Free energy of the spin-½ anisotropic XY ferromagnet in a field on the medial martini lattice at T = 6

The infinite medial martini lattice has sites A to F in each cell (x,y). The bonds are A–B, A–C, A–E(1,−1), A–F(0,−1), B–C, B–D, B–E, C–D, C–F, D–E, D–F, E–F(−1,0) and their translates, where a bare letter means cell 0. Each site has Pauli matrices X, Y, Z, and H is the sum of −2 XᵢXⱼ − YᵢYⱼ over bonds and −2 Zᵢ over sites. Bound f = −T ln tr e^(−H/T) per site.

Bounds are rounded outwards (lower ones down, upper ones up). Gaps and their scale Δ come from the printed numbers, and Δ is rounded up.

Cover the lattice with copies of a tile of N sites. The product of their Gibbs states gives Nf ≤ −T ln tr e^(−H_tile/T) + ⟨cut bonds⟩ (Gibbs–Bogoliubov).

The tile 1 = A, 2 = B, 3 = C, 4 = D, 5 = E, 6 = F has the trace e^(3.46) + e^(3.42) + e^(2.48) + 2e^(2.10) + e^(2.06) + … ≈ 179.51, and the cut bonds average zero, so f ≤ −5.1902.

Now order the sites by y, then x, then letter. Give each a shield, a few earlier sites, and let h be its bonds to earlier sites plus its field. By strong subadditivity, f is at least the mean over sites of ⟨h⟩ − T[S(site and shield) − S(shield)]. Each term alone is at least −T ln λmax(R), where R is e^(−h/T) traced over the site.
A has the earlier neighbours E(1,−1), F(0,−1), and R has eigenvalues 2.112, 2.229, 2.588, 2.705. Its shield then grows by F(−1,0), E(2,−1).
B has the earlier neighbour A, and R has eigenvalues 2.244, 2.269. Its shield then grows by F(−1,0), E(2,−1), F(1,−1).
C has the earlier neighbours B, A, and R has eigenvalues 2.112, 2.229, 2.588, 2.705. Its shield then grows by F(−1,0), E(2,−1).
D has the earlier neighbours C, B, and R has eigenvalues 2.112, 2.229, 2.588, 2.705. Its shield then grows by F(−1,0), E(2,−1).
E has the earlier neighbours D, B, F(−1,0), and R has eigenvalues 2.244 (×2), 2.269 (×2), 2.396, 2.457, 3.330, 3.341. Its shield then grows by E(−1,0).
F has the earlier neighbours D, C, and R has eigenvalues 2.112, 2.229, 2.588, 2.705. Its shield then grows by E(2,−1), F(1,−1).
So −ln(2.705 × 2.269 × 2.705 × 2.705 × 3.341 × 2.705) gives f ≥ −6.01. The Markov entropy decomposition instead minimizes that mean over density matrices that agree wherever their images under H's symmetries overlap, with shields grown to k sites. Its gap to the best tiling's f ≤ −5.1902 is given relative to Δ = 1.27, the most that the best lower bound lets f lie below −T ln 2.
k | unknown averages | f ≥ | gap/Δ | time
1 | 70 | −5.5269 | 27% | 0.3 s
2 | 80 | −5.4967 | 24% | 0.3 s
3 | 280 | −5.4302 | 19% | 0.5 s
4 | 1274 | −5.4225 | 18% | 5 s

These are some uncertified averages in the density matrices that attain those bounds.
average | k = 1 | k = 2 | k = 4
⟨XX⟩ on A, B | 0.455 | 0.465 | 0.419
⟨YY⟩ on A, B | 0.156 | 0.139 | 0.147
⟨XX⟩ on A, E(1,−1) | 0.501 | 0.464 | 0.391
⟨YY⟩ on A, E(1,−1) | 0.148 | 0.143 | 0.149
⟨XX⟩ on B, C | 0.507 | 0.493 | 0.491
⟨YY⟩ on B, C | 0.158 | 0.152 | 0.159
⟨Z⟩ on A | 0.239 | 0.238 | 0.248
⟨Z⟩ on B | 0.238 | 0.240 | 0.241
⟨XX⟩ on B, F(−1,0) | 0.689 | 0.435 | 0.201

With translations as the only lattice symmetry, k = 2 gives −5.5337. For comparison, the high-temperature series −T ln 2 − 7T⁻¹ − (15/2)T⁻² + (67/3)T⁻³ is no bound. It is set beside the bounds on f here.
T | k = 2 ≥ | tiles ≤ | series
24 | −16.955 | −16.884 | −16.939
12 | −8.975 | −8.828 | −8.940
6 | −5.497 | −5.190 | −5.430
3 | −4.492 | −3.920 | −4.419
3/2 | −4.409 | −3.617 | −2.422